Freezing one spin at a time: a lower bound for a 15-site piece of the square lattice in the Hubbard model

The sites, with one orbital each, lie on a square grid:

 1   2       3   4
 5   6   7   8   9
    10  11  12
    13  14  15

The 20 nearest-neighbour bonds are 1–2, 3–4, 5–6–7–8–9, 10–11–12, 13–14–15, 1–5, 2–6, 3–8, 4–9, 6–10, 7–11, 8–12, 10–13, 11–14 and 12–15. The Hamiltonian is H = −t Σ hᵢⱼ + U Σ nᵢ↑nᵢ↓, where hᵢⱼ = Σσ (c†ᵢσ cⱼσ + h.c.) hops along a bond. Here t = 1 and U = 6, so energies are in units of t.

We bound E₀, the lowest energy of this finite lattice model with eight electrons, from below using only 15×15 matrices.

Bounds are rounded outwards (lower ones down, upper ones up), unless marked “about”. Gaps and percentages come from the printed numbers.

The one-electron levels are ±2.979, ±2.175, ±2, ±1.126, ±1.062 and 0 (five times), so eight free electrons close a shell below a gap of 0.064. Minimizing the one-body part and the interaction separately gives about −16.56. From above, the best determinant found, with Sᶻ = 1, gives −11.286 and a matrix-product state of bond dimension 200 gives E₀ ≤ −13.351, a correlation energy of 2.065.

Every multiplet has a state with four electrons of each spin. Write H = H↑ + H↓, where H↑ has the up spins' one-body terms and half of the interaction. The down electrons don't move in H↑ (a Falicov–Kimball model), so its minimum is found by freezing them on four sites, raising those by 3, and filling the lowest four levels. H↓ has the same minimum. There are 1,365 patterns, in 437 symmetry classes, and all were bounded in interval arithmetic in 0.02 s. These are the lowest eight and the highest two. A bond is cut if just one of its ends holds a frozen electron.

frozen on | equivalent patterns | bonds cut | moving electrons there | energy ≥
{1, 2, 3, 5} | 4 | 4 | 0.10 | −7.3329
{3, 4, 9, 13} | 2 | 4 | 0.11 | −7.3218
{2, 3, 4, 13} | 8 | 6 | 0.13 | −7.2617
{1, 2, 5, 11} | 2 | 6 | 0.13 | −7.2377
{1, 2, 5, 13} | 2 | 4 | 0.10 | −7.2043
{1, 2, 4, 5} | 2 | 4 | 0.11 | −7.1954
{3, 4, 7, 13} | 4 | 7 | 0.16 | −7.1892
{3, 4, 10, 13} | 4 | 5 | 0.14 | −7.1793
{1, 6, 10, 14} | 2 | 10 | 0.35 | −6.1966
{1, 4, 6, 8} | 1 | 12 | 0.42 | −6.0968

With {1, 2, 3, 5} frozen, the filled levels are −2.904, −1.856, −1.555 and −1.019, and the next is −0.260. Before rounding, the filled levels add up to the table's first energy, so E₀ ≥ 2×(−7.3329) = −14.6658. That closes 59% of the distance from −16.56 to the upper bound and leaves 64% of the correlation energy.

Nothing yet makes the frozen and the moving electrons share one density, as the two spins do at Sᶻ = 0 in any multiplet. Adding Σ wᵢ(nᵢ↑ − nᵢ↓) to H↑ and subtracting it from H↓ leaves H unchanged, and keeps the halves mirror images. A moving electron now pays wᵢ and a frozen one −wᵢ. The table gives mean densities per spin and site for the pattern above, each rounded on its own, and tuned values of w, with w₁ = 0.

equivalent sites | frozen | moving | trial state | w
1, 4 | 1/2 | 0.20 | 0.27 | 0
2, 3, 5, 9 | 3/4 | 0.13 | 0.25 | −0.08
6, 8 | 0 | 0.39 | 0.29 | 0.1
7 | 0 | 0.34 | 0.28 | 0.05
10, 12 | 0 | 0.36 | 0.26 | 0.05
11 | 0 | 0.26 | 0.27 | 0.01
13, 15 | 0 | 0.32 | 0.27 | −0.1
14 | 0 | 0.36 | 0.27 | 0.05

lowest patterns now | bonds cut | filled levels' sum ≥ | Σw over the pattern | energy ≥
{4, 10, 12, 13} | 8 | −7.0600 | 0 | −7.0600
{4, 7, 13, 14} | 8 | −7.0599 | 0 | −7.0599
{1, 2, 7, 11} | 7 | −7.0759 | −0.02 | −7.0559
{7, 8, 13, 14} | 8 | −6.9538 | 0.1 | −7.0538
{1, 2, 5, 11} | 6 | −7.2034 | −0.15 | −7.0534
{1, 2, 7, 14} | 8 | −7.0330 | 0.02 | −7.0530

So E₀ ≥ 2×(−7.0600) = −14.1200, and the gap shrinks by 42%, to 37% of the correlation energy. For other U and electron numbers N the same steps give:

U | N | a lowest pattern at w = 0 | bonds cut | E₀ ≥ | with tuned w | E₀ ≤ (determinant)
−4 | 8 | {1, 6, 8, 14} | 13 | −25.036 | −24.560 | −22.437
0.5 | 8 | {3, 4, 9, 13} | 4 | −16.194 | −16.114 | −16.002
2 | 8 | {3, 4, 9, 13} | 4 | −15.479 | −15.221 | −14.533
4 | 8 | {3, 4, 9, 13} | 4 | −14.943 | −14.523 | −12.694
8 | 8 | {1, 2, 3, 5} | 4 | −14.513 | −13.860 | −10.461
16 | 8 | {1, 2, 3, 5} | 4 | −14.236 | −13.469 | −9.635
6 | 2 | {1} | 2 | −5.935 | −5.679 | −5.383
6 | 4 | {1, 2} | 2 | −10.086 | −9.782 | −8.953
6 | 6 | {1, 2, 13} | 4 | −13.228 | −12.684 | −10.855
6 | 10 | {1, 2, 3, 4, 7} | 7 | −14.458 | −13.835 | −10.377
6 | 12 | {1, 2, 3, 4, 5, 9} | 4 | −13.043 | −12.422 | −8.925
6 | 14 | {2, 3, 5, 7, 9, 10, 12} | 17 | −10.927 | −10.483 | −7.174